A one-dimensional cluster A₃B₃ with contact forces

The real line holds three bosons A of mass 9 and three bosons B of mass 1. H = Σpᵢ²/2mᵢ + Σgᵢⱼδ(xᵢ − xⱼ) over 15 pairs (ħ = 1), where g(AA) = −3, g(AB) = −2 and g(BB) = −2. Is A₃B₃ stable, and where is the bottom E of its spectrum?

Decimal bounds, including those on the margin of stability, are rounded outwards (lower ones down, upper ones up). Percentages come from the printed bounds.

A pair of reduced mass μ has the cusp exp(−κ|x|), with κ = −μg: κ(AA) = 3 × 9/2 = 27/2, κ(AB) = 2 × 9/10 = 9/5 and κ(BB) = 2 × 1/2 = 1. So A₂ is bound at −½ × 27/2 × 3 = −81/4, AB is bound at −½ × 9/5 × 2 = −9/5 and B₂ is bound at −½ × 1 × 2 = −1.

Hall–Post: the internal kinetic energy is the sum of the pairs' relative ones with weights (mᵢ + mⱼ)/30, and each weight divides that pair's energy. That gives E ≥ −3 × (81/4)/(3/5) − 9 × (9/5)/(1/3) − 3 × 1/(1/15) = −3897/20 = −194.8500.

Barta: E is at least the least Hψ/ψ of any positive ψ. The product ψ of the 15 cusps cancels every δ, and decays in each gap at the rate a = Σκ of the pairs spanning it. With vᵢ = −∂ᵢ ln ψ/mᵢ, the ten orderings up to reflection have
ordering | a | v | Hψ/ψ = −Σ½mv² | probability
AAABBB | 162/5, 189/5, 81/5, 64/5, 37/5 | −18/5, −3/5, 12/5, 17/5, 27/5, 37/5 | −668/5 | 0.1982
AABABB | 162/5, 189/5, 38, 64/5, 37/5 | −18/5, −3/5, −1/5, 14/5, 27/5, 37/5 | −686/5 | 0.0845
AABBAB | 162/5, 189/5, 38, 181/5, 37/5 | −18/5, −3/5, −1/5, 9/5, 16/5, 37/5 | −3376/25 | 0.0299
AABBBA | 162/5, 189/5, 38, 181/5, 162/5 | −18/5, −3/5, −1/5, 9/5, 19/5, 18/5 | −3178/25 | 0.0068
ABAABB | 162/5, 181/5, 38, 64/5, 37/5 | −18/5, −19/5, −1/5, 14/5, 27/5, 37/5 | −3574/25 | 0.0882
ABABAB | 162/5, 181/5, 38, 181/5, 37/5 | −18/5, −19/5, −1/5, 9/5, 16/5, 37/5 | −704/5 | 0.0312
ABABBA | 162/5, 181/5, 38, 181/5, 162/5 | −18/5, −19/5, −1/5, 9/5, 19/5, 18/5 | −3322/25 | 0.0071
ABBAAB | 162/5, 181/5, 38, 181/5, 37/5 | −18/5, −19/5, −9/5, 1/5, 16/5, 37/5 | −704/5 | 0.0312
BAAABB | 37/5, 181/5, 38, 64/5, 37/5 | −37/5, −16/5, −1/5, 14/5, 27/5, 37/5 | −3772/25 | 0.3863
BAABAB | 37/5, 181/5, 38, 181/5, 37/5 | −37/5, −16/5, −1/5, 9/5, 16/5, 37/5 | −3718/25 | 0.1366
The least value, in BAAABB, proves E ≥ −3772/25 = −150.8800. The probabilities go as 1/Πa, and averaging with their unrounded values gives E ≤ −143.9131.

The v need not be a gradient. Squaring ∂ᵢ + mᵢvᵢ proves E ≥ −max Σ½mv² whenever the separation speeds of two neighbours, before and after their exchange, add up to at least −2g: 6 for AA, 4 for AB and 4 for BB. The optimum rounds to this, with v reversed and negated in mirror images.
ordering | v | Σ½mv²
AAABBB | −3.66, −0.66, 2.34, 3.97, 5.97, 7.97 | 144.34195
AABABB | −3.68, −0.68, 0.45, 2.82, 5.65, 7.65 | 144.13115
AABBAB | −3.72, −0.72, 0.18, 2.18, 3.35, 7.34 | 144.43705
AABBBA | −3.77, −0.77, −0.11, 1.89, 3.89, 3.9 | 144.42925
ABAABB | −3.68, −3.09, −0.22, 2.78, 5.53, 7.53 | 144.35135
ABABAB | −3.71, −3.34, −0.24, 2.03, 3.28, 7.2 | 144.1687
ABABBA | −3.76, −3.61, −0.27, 1.73, 3.73, 3.81 | 144.23865
ABBAAB | −3.76, −3.47, −1.47, 0.26, 3.26, 7.11 | 144.12455
BAAABB | −6.63, −3.22, −0.22, 2.78, 5.29, 7.29 | 144.19595
BAABAB | −6.86, −3.23, −0.23, 1.77, 3.26, 6.97 | 144.397
In BAAABB, for instance, BA has 3.41 + 0.59 = 4 with ABAABB, AA has 2 × 3 = 6, AB has 2.51 + 1.49 = 4 with BAABAB and BB has 2 × 2 = 4. Hence E ≥ −144.43705.

For an upper bound, let the rate in a gap depend freely on the two groups that it separates: a = 32.9 for A–A₂B₃, 7.2 for B–A₃B₂, 38.4 for A₂–AB₃, 36.2 for AB–A₂B₂, 12.7 for B₂–A₃B, 16.8 for A₃–B₃ and 38 for A₂B–AB₂.
ordering | probability | v | Σ½mv² | contacts Σga
AAABBB | 0.1866 | −329/90, −11/18, 2.4, 4.1, 5.5, 7.2 | 137.2 | −98.7 − 115.2 − 33.6 − 25.4 − 14.4 = −287.3
AABABB | 0.0825 | −329/90, −11/18, 0.4, 253/90, 5.5, 7.2 | 138.5 | −98.7 − 76.8 − 76 − 25.4 − 14.4 = −291.3
AABBAB | 0.0289 | −329/90, −11/18, 0.4, 1.8, 29/9, 7.2 | 136.2 | −98.7 − 76.8 − 76 − 72.4 − 14.4 = −338.3
AABBBA | 0.0063 | −329/90, −11/18, 0.4, 1.8, 3.3, 329/90 | 129.1 | −98.7 − 76.8 − 76 − 72.4 − 65.8 = −389.7
ABAABB | 0.0875 | −329/90, −3.3, −0.2, 253/90, 5.5, 7.2 | 142.4 | −65.8 − 72.4 − 114 − 25.4 − 14.4 = −292
ABABAB | 0.0307 | −329/90, −3.3, −0.2, 1.8, 29/9, 7.2 | 140.0 | −65.8 − 72.4 − 76 − 72.4 − 14.4 = −301
ABABBA | 0.0067 | −329/90, −3.3, −0.2, 1.8, 3.3, 329/90 | 133.0 | −65.8 − 72.4 − 76 − 72.4 − 65.8 = −352.4
ABBAAB | 0.0307 | −329/90, −3.3, −1.8, 0.2, 29/9, 7.2 | 140.0 | −65.8 − 72.4 − 76 − 108.6 − 14.4 = −337.2
BAAABB | 0.3998 | −7.2, −29/9, −0.2, 253/90, 5.5, 7.2 | 149.4 | −14.4 − 108.6 − 114 − 25.4 − 14.4 = −276.8
BAABAB | 0.1403 | −7.2, −29/9, −0.2, 1.8, 29/9, 7.2 | 147.1 | −14.4 − 108.6 − 76 − 72.4 − 14.4 = −285.8
The unrounded entries give E ≤ −144.0521, and sums of 3, 8 and 24 such functions, which lack in–out correlation between identical particles, give −144.0663, −144.0815 and −144.0891 (0.58 s).

Against E ≤ −144.0891, relative gaps are 35% for Hall–Post, 4.7% for Barta and 0.12% for the unrounded v, whose bound is −144.2634 (20 ms). Uncertified, the optimum's multipliers (and the trial state) give probability 0.422 (0.404) to BAAABB, 0.169 (0.183) to AAABBB and 0.146 (0.141) to BAABAB, the trial state's three likeliest orderings, while ⟨δ⟩ is 18.78 (18.77) for AA, 5.43 (5.42) for AB and 3.65 (3.59) for BB.

The same bound on the fragments gives thresholds of at least −116.5487 for B + A₃B₂, at least −96.7825 for B₂ + A₃B, −85 for A₃ + B₃, at least −54.2227 for A + A₂B₃, at least −39.7768 for AB + A₂B₂, at least −34.3750 for A₂ + AB₃ and at least −33.1530 for A₂B + AB₂. So A₃B₃ is stable, by at least 27.5404, or about 19% of |E|.